Classical Heisenberg spins on the hcp lattice, with J₁, J₁′, J₃ and J₄

The infinite hcp lattice consists of the integer points (x, y, z) with x − y ≡ 0 mod 3 for even z and x − y ≡ 1 mod 3 for odd z, with metric R² = x² + xy + y² + 2z². Each site has a classical unit vector S in three dimensions, and H = Σ J Sᵢ·Sⱼ, counting each pair once, with couplings labelled by symmetry class.

class | R² | example | pairs per site
1 | 3 | (0,0,0) to (1,1,0), Δz = 0 | 3
1′ | 3 | (0,0,0) to (1,0,1), Δz = ±1 | 3
3 | 8 | (0,0,0) to (0,0,2) | 1
4 | 9 | (0,0,0) to (2,1,1), Δz = ±1 | 6

Bound the ground-state energy per site, E₀, for (J₁, J₁′, J₃, J₄) = (−5, −2, 1, 1), (−12, −2, −1, 1), (8, 3, −1, 1) and (5, −2, −3, 1).

Decimal bounds are rounded outwards (lower ones down, upper ones up). Gaps come from the printed bounds.

The Luttinger–Tisza method relaxes |S| = 1 on every site to ⟨|S|²⟩ = 1 on average. The energy is then a quadratic form in Fourier modes, so E₀ ≥ min λ(k), where λ is the lowest eigenvalue of Λ = ½ Σ J e^(ik·r), summed over the separations r from one sublattice to another. Here k·r = ux + vy + wz, and the sublattices are those of (0,0,0) and (1,0,1). The nonzero upper entries are
Λ₁₁ = Λ₂₂ = J₁(cos(2u−v) + cos(u+v) + cos(u−2v)) + J₃ cos 2w
Λ₁₂ = (1/2)J₁′(e^(i(u+w)) + e^(i(u−w)) + e^(i(−v+w)) + e^(i(−v−w)) + e^(i(−u+v+w)) + e^(i(−u+v−w))) + (1/2)J₄(e^(i(3u−v+w)) + e^(i(3u−v−w)) + e^(i(2u+v+w)) + e^(i(2u+v−w)) + e^(i(u−3v+w)) + e^(i(u−3v−w)) + e^(i(−u−2v+w)) + e^(i(−u−2v−w)) + e^(i(−2u+3v+w)) + e^(i(−2u+3v−w)) + e^(i(−3u+2v+w)) + e^(i(−3u+2v−w)))

Symmetric points of the zone, with some exact eigenvalues, are:
k₁ = (0°, 0°, 0°): 3J₁ − 3J₁′ + J₃ − 6J₄, 3J₁ + 3J₁′ + J₃ + 6J₄
k₂ = (0°, 0°, 90°): 3J₁ − J₃ (×2)
k₃ = (120°, 0°, 0°): (2J₃ − 3J₁)/2 (×2)
k₄ = (60°, −60°, 0°): J₃ − J₁ − J₁′ − 2J₄, J₁′ + J₃ + 2J₄ − J₁
k₅ = (120°, 0°, 90°): (−3J₁ − 2J₃)/2 (×2)
k₆ = (120°, 60°, 90°): −J₁ − J₃ (×2)

For (−5, −2, 1, 1), in terms of each class's mean C = ⟨Sᵢ·Sⱼ⟩, the energy per site is E = −15C₁ − 6C₁′ + C₃ + 6C₄ ≥ −28. A squared sum of the spins a, b, c, … of a cluster is never negative, and averaging it over the cluster's symmetry images constrains these means. Brackets give the classes of its pairs. Elaborate squares can do better than simple ones, but are listed only where they match the best bound from λ.
On the rhombus a (0,0,0), b (1,1,0), c (0,−1,1), d (1,0,1) [ab, cd in class 1; ac, ad, bd in 1′; bc in 4], ⟨|a − b − c + d|²⟩ = 4 − 4C₁ − 2C₁′ + 2C₄, so L₁ = 2 − 2C₁ − C₁′ + C₄ ≥ 0. So E + 16 = 6L₁ + 3(1 − C₁) + (1 + C₃) ≥ 0.
In floating point, λ = −14, −16, 17/2, 6, 13/2, 4 at the symmetric points. The least found is −16, at k₂.
Coplanar spins at azimuth k·r + φ on the site at r (one φ for each sublattice), with k = (0°, 0°, 90°), φ = (0°, 0°), all at polar angle 90° (as whenever none is given), have C = (1, 0, −1, 0) and E = −16. So E₀ = −16. Relative to the size of the upper bound, the gaps were 75% (bonds) and 0 (squares). The lower bound used only ⟨|S|²⟩ = 1, so it holds for every mode. The uniform mode has eigenvalue −14, so at magnetization M, E ≥ −16 + 2M², and a field h ≥ 4, which adds −hM, saturates the spins.

For (−12, −2, −1, 1), E = −36C₁ − 6C₁′ − C₃ + 6C₄ ≥ −49. Better, E + 37 = 6L₁ + 24(1 − C₁) + (1 − C₃) ≥ 0.
Here λ = −37, −35, 17, 11, 19, 13 at the symmetric points. The least found is −37, at k₁.
Collinear spins with k = (0°, 0°, 0°), φ = (0°, 0°) have C = (1, 1, 1, 1) and E = −37. So E₀ = −37. The gaps were 32% (bonds) and 0 (squares).

For (8, 3, −1, 1), E = 24C₁ + 9C₁′ − C₃ + 6C₄ ≥ −40.
On the regular tetrahedron a (2,−1,0), b (0,0,0), c (1,1,0), d (1,0,1) [ab, ac, bc in 1; ad, bd, cd in 1′], ⟨|a + b + c + d|²⟩ = 4 + 6C₁ + 6C₁′, so L₂ = 2 + 3C₁ + 3C₁′ ≥ 0.
On the rectangle a (0,0,0), b (3,0,0), c (−1,2,0), d (2,2,0) [ac, bd in 1; ab, cd in a further class 4′, with R² = 9; ad, bc in a further class 6, with R² = 12], ⟨|a − b + c − d|²⟩ = 4 + 4C₁ − 4C₄′ − 4C₆, so 1 + C₁ − C₄′ − C₆ ≥ 0. On a (1,−2,0), b (2,−1,0), c (0,0,0), d (3,0,0), e (1,1,0), f (−1,2,0) [ab, ac, bc, bd, be, ce, cf, de, ef in 1; ae, bf, cd in 4′; ad, af, df in 6], ⟨|a + 3b + 3c + d + 3e + f|²⟩ = 30 + 90C₁ + 18C₄′ + 6C₆, so 5 + 15C₁ + 3C₄′ + C₆ ≥ 0. On a (2,−1,0), b (−2,1,0), c (0,3,0), d (1,0,1), e (−1,1,1), f (0,2,1) [de, df, ef in 1; ad, be, cf in 1′; ae, af, bd, bf, cd, ce in 4; ab, ac, bc in 6], ⟨|a + b + c + 3d + 3e + 3f|²⟩ = 30 + 54C₁ + 18C₁′ + 36C₄ + 6C₆, so 5 + 9C₁ + 3C₁′ + 6C₄ + C₆ ≥ 0. Adding these three with weights 3, 1 and 2 cancels C₄′ and C₆ and leaves 18 + 36C₁ + 6C₁′ + 12C₄ ≥ 0, or L₃ = 3 + 6C₁ + C₁′ + 2C₄ ≥ 0. So E + 14 = 2L₂ + 3L₃ + (1 − C₃) ≥ 0.
Here λ = 8, 25, −13, −14, −11, −7 at the symmetric points. The least found is −14, at k₄.
Collinear spins with k = (60°, −60°, 0°), φ = (0°, 120°) have C = (−1/3, −1/3, 1, −1/3) and E = −14. So E₀ = −14. The gaps were 186% (bonds) and 0 (squares).

For (5, −2, −3, 1), E = 15C₁ − 6C₁′ − 3C₃ + 6C₄ ≥ −30.
On the sites of L₂, ⟨|a + b + c − d|²⟩ = 4 + 6C₁ − 6C₁′, so L₄ = 2 + 3C₁ − 3C₁′ ≥ 0.
On (0,0,0), (−1,2,0), (2,1,1) [ab in 1; ac, bc in 4], L₅ = ⟨|a + b + c|²⟩ = 3 + 2C₁ + 4C₄ ≥ 0. So E + 41/3 = L₃ + (7/3)L₄ + L₅ + 3(1 − C₃) ≥ 0.
Here λ = 12, 18, −21/2, −8, −9/2, −2 at the symmetric points. The least found is −12.0747, at k = (94.4°, 0°, 0°). A grid of N steps along each reciprocal period misses at most B(2π/N)²/8, where B sums bounds on Λ's second derivatives in those phases. With B = 142/3, the grids N = 8, 64, 8192 (refined only where needed, in interval arithmetic) have the least λ = −12, −12.0691, −12.0746, and so prove E₀ ≥ −15.7, −12.127, −12.0747, in 0.5 s.
Coplanar spins with k = (94.4°, 0°, 0°), φ = (0°, 0°) have C = (−0.380555, 0.282187, 1, −0.278866) and E ≤ −12.0746. So −12.0747 ≤ E₀ ≤ −12.0746. The gaps were 148% (bonds), 13% (squares) and 0.00083% (Luttinger–Tisza, all from the grid and rounding).